A heptomino in the magnetic field B = 3

· ■ · ·
· ■ · ·
■ ■ ■ ■
· ■ · ·

These unit squares have the origin at the picture's lower left corner. Bound the lowest eigenvalue λ₁ of the continuum (−i∇ − A)², with curl A = B and hard walls.

Bounds, including that on |A|, are rounded outwards (lower ones down, upper ones up). Percentages come from the printed bounds.

The flux is 3×7/2π = 3.34 quanta. Take A = B(−0.5y + 1, 0.5x − 1).

hull corner | A/B | squared
(0, 1) | (0.5, −1) | 1.25
(1, 0) | (1, −0.5) | 1.25
(2, 0) | (1, 0) | 1
(4, 1) | (0.5, 1) | 1.25
(4, 2) | (0, 1) | 1
(2, 4) | (−1, 0) | 1
(1, 4) | (−1, −0.5) | 1.25
(0, 2) | (0, −1) | 1

So |A| ≤ 1.12B, and by the triangle inequality no √λₙ moves faster than 1.12 per unit of B. If the bound so carried for level n exceeds Ritz value n − 1, Lehmann–Goerisch restores tight lower bounds below n. Each step thus spends at least one level. At B = 0, where Lehmann–Goerisch starts the chain from Liu's bound on a higher level, 6.5703 ≤ λ₁ ≤ 6.5717. Each row carries one bound to the next field, checks it against the Ritz value below it, and encloses λ₁ there.

at the old B | new B | carried bound | Ritz | λ₁
λ₂₉ ≥ 70.53 | 0.1 | (√70.53 − 0.112)² ≥ 68.66 | λ₂₈ ≤ 66.60 | 6.570 to 6.573
λ₂₈ ≥ 65.99 | 0.12 | (√65.99 − 0.0224)² ≥ 65.62 | λ₂₇ ≤ 64.65 | 6.570 to 6.573
λ₂₇ ≥ 63.59 | 0.26 | (√63.59 − 0.1568)² ≥ 61.11 | λ₂₆ ≤ 60.03 | 6.573 to 6.575
λ₂₄ ≥ 58.26 | 0.28 | (√58.26 − 0.0224)² ≥ 57.91 | λ₂₃ ≤ 57.22 | 6.573 to 6.576
λ₂₃ ≥ 56.59 | 0.54 | (√56.59 − 0.2912)² ≥ 52.29 | λ₂₂ ≤ 51.56 | 6.583 to 6.586
λ₂₂ ≥ 51.20 | 0.62 | (√51.20 − 0.0896)² ≥ 49.92 | λ₂₁ ≤ 49.43 | 6.588 to 6.590
λ₂₀ ≥ 49.07 | 0.7 | (√49.07 − 0.0896)² ≥ 47.82 | λ₁₉ ≤ 47.41 | 6.593 to 6.595
λ₁₉ ≥ 47.20 | 0.8 | (√47.20 − 0.112)² ≥ 45.67 | λ₁₈ ≤ 45.43 | 6.600 to 6.603
λ₁₇ ≥ 44.61 | 0.94 | (√44.61 − 0.1568)² ≥ 42.54 | λ₁₆ ≤ 42.10 | 6.611 to 6.614
λ₁₅ ≥ 41.51 | 0.98 | (√41.51 − 0.0448)² ≥ 40.93 | λ₁₄ ≤ 40.55 | 6.615 to 6.618
λ₁₄ ≥ 40.30 | 1.12 | (√40.30 − 0.1568)² ≥ 38.33 | λ₁₃ ≤ 38.02 | 6.629 to 6.632
λ₁₃ ≥ 37.77 | 1.14 | (√37.77 − 0.0224)² ≥ 37.49 | λ₁₂ ≤ 36.80 | 6.631 to 6.634
λ₁₂ ≥ 36.43 | 1.48 | (√36.43 − 0.3808)² ≥ 31.97 | λ₁₁ ≤ 31.77 | 6.673 to 6.676
λ₁₁ ≥ 31.56 | 1.62 | (√31.56 − 0.1568)² ≥ 29.82 | λ₁₀ ≤ 29.69 | 6.694 to 6.697
λ₁₀ ≥ 29.42 | 2 | (√29.42 − 0.4256)² ≥ 24.98 | λ₉ ≤ 24.62 | 6.759 to 6.762
λ₉ ≥ 24.50 | 2.06 | (√24.50 − 0.0672)² ≥ 23.83 | λ₈ ≤ 23.63 | 6.770 to 6.773
λ₈ ≥ 23.49 | 2.4 | (√23.49 − 0.3808)² ≥ 19.94 | λ₇ ≤ 19.72 | 6.841 to 6.845
λ₇ ≥ 19.70 | 2.66 | (√19.70 − 0.2912)² ≥ 17.19 | λ₆ ≤ 17.06 | 6.903 to 6.907
λ₆ ≥ 16.99 | 2.78 | (√16.99 − 0.1344)² ≥ 15.90 | λ₅ ≤ 15.69 | 6.934 to 6.937
λ₅ ≥ 15.65 | 2.96 | (√15.65 − 0.2016)² ≥ 14.09 | λ₄ ≤ 13.88 | 6.982 to 6.985
λ₄ ≥ 13.80 | 3 | (√13.80 − 0.0448)² ≥ 13.46 | λ₃ ≤ 12.12 | 6.9930 to 6.9962

After 21 steps with 1781 quintic functions (12 s), 6.9930 ≤ λ₁ ≤ 6.9962, a width of 0.75% of the magnetic shift, which is about 6.9962 − 6.5703 = 0.4259. Also 11.35 ≤ λ₂ ≤ 11.36 and 12.11 ≤ λ₃ ≤ 12.12. The Landau bound λ₁ ≥ B reaches 43% of λ₁, and the diamagnetic bound, which is the field-free 6.5703, reaches 94%. Uncertified, the field-free state has the position covariance C ≈ [0.142, −0.0003; −0.0003, 0.142], so its shift B² det C/tr C ≈ 0.639 in the best linear gauge is 1.50 times the true one.